Closed-form bounds for a C₁₄H₁₄ hydrocarbon with one hexagon in the Hubbard model

The molecule is C₁₄H₁₄, with the SMILES C=CC=CC=C1C(C=C)=CC=CC1=C. Its 14 carbons, numbered in that order, have one π orbital each, and the 14 bonds are 1–2–…–9, 10–11–12–13–14, 6–13 and 7–10. The Hamiltonian is H = −t Σ hᵢⱼ + U Σ nᵢ↑nᵢ↓, where hᵢⱼ = Σσ (c†ᵢσ cⱼσ + h.c.) hops along a bond. Here t = 1 and U = 3, so energies are in units of t.

We bracket E₀, the lowest energy of this finite lattice model with 14 π electrons, from the bond graph and its spectrum. Working figures are rounded, while bounds come from interval arithmetic.

Bounds are rounded outwards (lower ones down, upper ones up), and working figures to the nearest. Gaps and percentages come from the printed bounds.

The graph is bipartite, with the seven atoms 1, 3, 5, 7, 9, 11 and 13 on one sublattice and seven on the other, so by Lieb's theorem the ground state has spin 0. Its adjacency matrix A has no zero eigenvalues, and the eigenvalues are ±x, where y = x² solves y⁷ − 14y⁶ + 74y⁵ − 189y⁴ + 244y³ − 149y² + 34y − 1 = 0. So x = 2.3169, 1.7516, 1.5340, 1.3209, 1, 0.6568 and 0.1851. Dropping the repulsion gives E₀ ≥ −2Σx ≥ −17.531.

Langer and Mattis's bound splits H − 10.5 by spin, into two copies of Tσ + 0.75Σsᵢ(nᵢσ − ½), where Tσ is one spin's hopping and sᵢ = 2nᵢ,−σ − 1 = ±1 is conserved. With s the diagonal matrix of those signs, each is at least −½tr√(A² + 0.5625 − 0.75(As + sA)). Changing sign on one sublattice reverses only the last term, so by concavity it can be dropped:
E₀ ≥ 10.5 − tr√(A² + 0.5625) ≈ 10.5 − 2(2.4353 + 1.9054 + 1.7075 + 1.5190 + 1.2500 + 0.9969 + 0.7725) = −10.6732, and the certified bound is E₀ ≥ −10.674.

Counting closed walks avoids the eigenvalues. From tr A² = 28, Jensen's inequality gives E₀ ≥ 10.5 − 14√(2 + 0.5625) ≥ −11.911. The graph has 14 bonds, 17 two-bond paths, 21 three-bond paths, three three-armed stars and one 6-cycle, so tr A⁴ = 2×14 + 4×17 = 96 and tr A⁶ = 2×14 + 12×17 + 6×21 + 12×3 + 12×1 = 406. The Gauss rule with these moments of y = x² has nodes at the roots of 140y² − 749y + 538, 0.855 and 4.495, with weights 9.596 and 4.404. It can only overestimate √(y + 0.5625), whose fourth derivative is negative, so E₀ ≥ −10.829, which recovers 87% of the 1.237 that Jensen lost.

For upper bounds, let the two spins fill the negative levels of −A with opposite staggered potentials ±Δ. At Δ = 1, with ω = √(x² + Δ²), each eigenvalue ±x contributes −x²/ω to the hopping energy and Δ/ω to the total staggered moment.

x | eigenvalues | ω | x²/ω | Δ/ω
2.3169 | 2 | 2.5235 | 2.1272 | 0.3963
1.7516 | 2 | 2.0170 | 1.5211 | 0.4958
1.5340 | 2 | 1.8312 | 1.2850 | 0.5461
1.3209 | 2 | 1.6567 | 1.0532 | 0.6036
1.0000 | 2 | 1.4142 | 0.7071 | 0.7071
0.6568 | 2 | 1.1964 | 0.3606 | 0.8358
0.1851 | 2 | 1.0170 | 0.0337 | 0.9833

The hopping energy is −14.1758, and the moment per atom is m = 0.65257. Each atom's double occupancy is (1 − mᵢ²)/4, and uneven moments only lower the total, so this spin-density wave's repulsion is at most 10.5(1 − m²) ≈ 6.0286, and E₀ ≤ −8.147. A self-consistent unrestricted determinant reaches −8.223, with |n↑ − n↓| = 0.81 (14), 0.78 (1), 0.77 (9), 0.63 (3, 5), 0.62 (8, 12), 0.61 (4, 10), 0.60 (2), 0.58 (11), 0.52 (6), 0.50 (7) and 0.49 (13) on the atoms in brackets.

The free determinant Φ can also be mixed with Σ(nᵢ↑ − ½)(nᵢ↓ − ½)Φ. Φ's bond orders pᵢⱼ = (sign A)ᵢⱼ are 0.848 (1–2), 0.511 (2–3), 0.722 (3–4), 0.579 (4–5), 0.650 (5–6), 0.479 (6–7), 0.422 (6–13), 0.429 (7–8), 0.674 (7–10), 0.895 (8–9), 0.580 (10–11), 0.747 (11–12), 0.486 (12–13) and 0.742 (13–14). Before rounding, they have Σp⁴ = 3.002 over all pairs and Σp³ = 4.012 over bonds. By Wick's theorem the new state has norm² v = (14 + 2×3.002)/16 = 1.250, and lies (17.531 + 2×4.012)/(4v) = 5.111 above Φ. This two-state mixture has about −7.031 + 2.5555 − √(2.5555² + 9v), and gives E₀ ≤ −8.692.

A product of singlets puts the six-electron ground state on the hexagon {6, 7, 10, 11, 12, 13} (at most −4.4333) and the two-electron one on 2–3, 4–5 and 8–9 (1.5 − √6.25 = −1.0000 each), and leaves one electron on each of atoms 1 and 14. The other five bonds average to zero, so E₀ ≤ −7.433.

With the two-state mixture, −10.674 ≤ E₀ ≤ −8.692, a gap of 23% of that state's binding energy from separate atoms. The ground state is also a trial state at any other U′, with energy E₀ + (U′ − 3)D, where D = Σ⟨nᵢ↑nᵢ↓⟩. Langer and Mattis's bound is −15.935 at U′ = 0.5 and −5.973 at U′ = 8, so (−5.973 + 8.692)/5 ≤ D ≤ (−8.692 + 15.935)/2.5. The mean double occupancy D/14 therefore lies between 0.038 and 0.207.